Ground-state bootstrap of a double well coupled to a harmonic mode

On the whole of ℝ², with ħ = 1, H = ½(p_x² + p_y²) + V and
  V = 0.5(x² − 2)² − 0.5x + 0.5(y − x)².
Bound the ground energy E₀ on both sides.

Bounds, including derived ones, are rounded outwards (lower ones down, upper ones up). Widths, growth factors and percentages come from the printed numbers, and keep two significant digits.

Expanded, V = 0.5x⁴ − 1.5x² − xy + 0.5y² − 0.5x + 2. The partial derivatives of V are
  V_x = 2x³ − 3x − y − 0.5
  V_y = −x + y
Stationarity, ⟨[H, O]⟩ = 0, gives
  O = xp_x: ⟨p_x²⟩ = 2⟨x⁴⟩ − 3⟨x²⟩ − ⟨xy⟩ − 0.5⟨x⟩
  O = yp_y: ⟨p_y²⟩ = −⟨xy⟩ + ⟨y²⟩
  O = p_x: 2⟨x³⟩ − 3⟨x⟩ − ⟨y⟩ − 0.5 = 0
  O = p_y: −⟨x⟩ + ⟨y⟩ = 0
So E₀ = ⟨ε⟩, with ε = 1.5x⁴ − 3x² − 2xy + y² − 0.75x + 2.

Every state has ⟨O†O⟩ ≥ 0, and the ground state also has ⟨O†[H, O]⟩ ≥ 0, as O cannot lower its energy. For O = ∂_x + W, with a polynomial W, these are ⟨P⟩ ≥ 0 and ⟨N⟩ ≥ 0, where
  P = xV_x + W² − W_x, N = ½V_xx − 2WV_x + 0.5|∇W|², and likewise in the other variables.

From below:
  O = ∂_x − 1 + 0.7x − 0.6y + 0.5x²: P₁ = 2.25x⁴ + 0.7x³ − 0.6x²y − 3.51x² − 1.84xy + 0.36y² − 2.9x + 1.2y + 0.3
  O = ∂_y − 0.8 − 0.7x + 0.7y + 0.4x²: P₂ = 0.16x⁴ − 0.56x³ + 0.56x²y − 0.15x² − 1.98xy + 1.49y² + 1.12x − 1.12y − 0.06
  ε − 0.5P₁ − 0.5P₂ = 0.295x⁴ − 0.07x³ + 0.02x²y − 1.17x² − 0.09xy + 0.075y² + 0.14x − 0.04y + 1.88
This equals 0.64 + vᵀGv, where the positive pivots of G's Gaussian elimination show that it is a sum of squares:
  v = (y, x², x, 1), G = [0.075, 0.01, −0.045, −0.02; 0.01, 0.295, −0.035, −0.6; −0.045, −0.035, 0.03, 0.07; −0.02, −0.6, 0.07, 1.24], pivots ≈ 0.075, 0.29, 1.4×10⁻⁴, 0.013
Hence E₀ ≥ 0.64.

From above:
  O = ∂_x + 1.11 + 1.98x − 0.505y − 0.054x² − 0.114x³: P₃ = 0.012996x⁶ + 0.012312x⁵ + 1.551476x⁴ + 0.11514x³y − 0.46692x³ + 0.05454x²y + 1.14252x² − 2.9998xy + 0.255025y² + 4.0036x − 1.1211y − 0.7479
  O = ∂_x + 1.64x − 0.306y + 0.006x² + 0.033x³: N₄ = −0.132x⁶ − 0.024x⁵ − 6.3570995x⁴ + 1.29x³y + 0.070188x³ + 0.012x²y + 13.008432x² + 1.444xy − 0.612y² + 1.65968x − 0.306y − 0.108382
  O = ∂_y − 0.211 − 2.03x + 0.925y − 0.003x² + 0.497x³: P₅ = 0.247009x⁶ − 0.002982x⁵ − 2.017811x⁴ + 0.91945x³y − 0.197554x³ − 0.00555x²y + 4.122166x² − 4.7555xy + 1.855625y² + 0.85666x − 0.39035y − 0.880479
  O = ∂_y − 0.281x + 0.951y + 0.007x² − 0.004x³: N₆ = −0.007928x⁴ + 0.008x³y + 0.013832x³ − 0.014x²y − 0.55853x² + 2.464xy − 1.902y² − 0.003934x + 0.991681
  −ε − 0.006P₃ − 0.26N₄ − 0.001P₅ − 0.92N₆ − 0.05V_x + 0.51V_y = 0.033995015x⁶ + 0.00616911x⁵ + 0.152848585x⁴ − 0.34437029x³y − 0.127975246x³ + 0.00943831x²y + 0.120677994x² − 0.6195657xy + 0.905574225y² − 0.06277578x + 0.64667695y − 2.853799321
This equals −3.13 + vᵀGv:
  v = (x³, y, x², x, 1), G = [0.033995015, −0.172185145, 0.003084555, 0.056, −0.067; −0.172185145, 0.905574225, 0.004719155, −0.30978285, 0.323338475; 0.003084555, 0.004719155, 0.040848585, 0.003012377, −0.035; 0.056, −0.30978285, 0.003012377, 0.190677994, −0.03138789; −0.067, 0.323338475, −0.035, −0.03138789, 0.276200679], pivots ≈ 0.034, 0.033, 0.028, 0.071, 0.043
Hence E₀ ≤ 3.13.

Give weight 1 to x and weight 2 to y and each momentum. Both conditions, for all O up to a total weight, and stationarity, for products of two such O, form a semidefinite program in the moments. Its least and greatest ⟨H⟩ bound E₀, and its duals are checked exactly. The width between the bounds is relative to the zero-point energy, E₀ − min V ≈ 1.95.

constraints | free moments | lower | upper | width | seconds
⟨V⟩ with position moments only | 8 | −0.7221 | none | — | 0.01
weight 2, without ⟨O†[H, O]⟩ ≥ 0 | 6 | 0.72 | none | — | 0.02
weight 2 (6 operators) | 7 | 0.72 | 2.46 | 0.89 | 0.03
weight 3 (10 operators) | 15 | 1.189 | 2.34 | 0.59 | 0.04
weight 4 (20 operators) | 24 | 1.223578 | 1.2287 | 0.0026 | 0.1
weight 5 (30 operators) | 42 | 1.2236011 | 1.223617 | 8.2×10⁻⁶ | 0.4
weight 6 (50 operators) | 55 | 1.22360241 | 1.22360243 | 1.0×10⁻⁸ | 2

Trial states give E₀ ≤ 1.255 (Hartree product) and E₀ ≤ 1.22360243 (44 oscillator states a variable). The bootstrap's upper bound passes the first at weight 4.

With constraints left out at weight 4, each bound's distance from the opposite end of the best interval, [1.22360241, 1.22360243], grows by the factor in brackets:

restriction | lower | upper
momenta appear in no product | 1.173 (×2100) | 2.40 (×230)
⟨O†O⟩ only without momenta | 0.73 (×20000) | 2.29 (×210)
⟨O†[H, O]⟩ ≥ 0 only to weight 3, stationarity kept | 1.202 (×880) | 2.34 (×220)
⟨O†O⟩ only to weight 3 | 1.22341 (×7.9) | 2.11 (×170)
no O of weight 4 acts on x | 1.190 (×1400) | 2.34 (×220)

The same constraints bound other means. The further columns are uncertified.

mean of | certified at weight 4 | a loose optimum at weight 2, without ⟨O†[H, O]⟩ ≥ 0 | Hartree product state
x | [1.251, 1.263] | 0.062 | 1.28
y | [1.251, 1.263] | 0.062 | 1.28
x² | [1.8031, 1.8078] | 2.01 | 1.83
y² | [2.1338, 2.1402] | 2.07 | 2.13
xy | [1.6567, 1.6625] | 1.69 | 1.63
x⁴ | [4.504, 4.520] | 4.07 | 4.56
p_x² | [1.3158, 1.3215] | 0.39 | 1.35

The covariance of x and y is in [0.061, 0.098], so they are correlated. A Gaussian with variances 0.18 and 0.5, centred at (1.3, 1.3), gives E₀ ≤ 1.2837, above the best upper bound by 3.1% of the zero-point energy. The harmonic approximation min V + ½Σω, with min V ≈ −0.722 and ω ≈ 0.94, 3.18, gives 1.338, which is provably too high.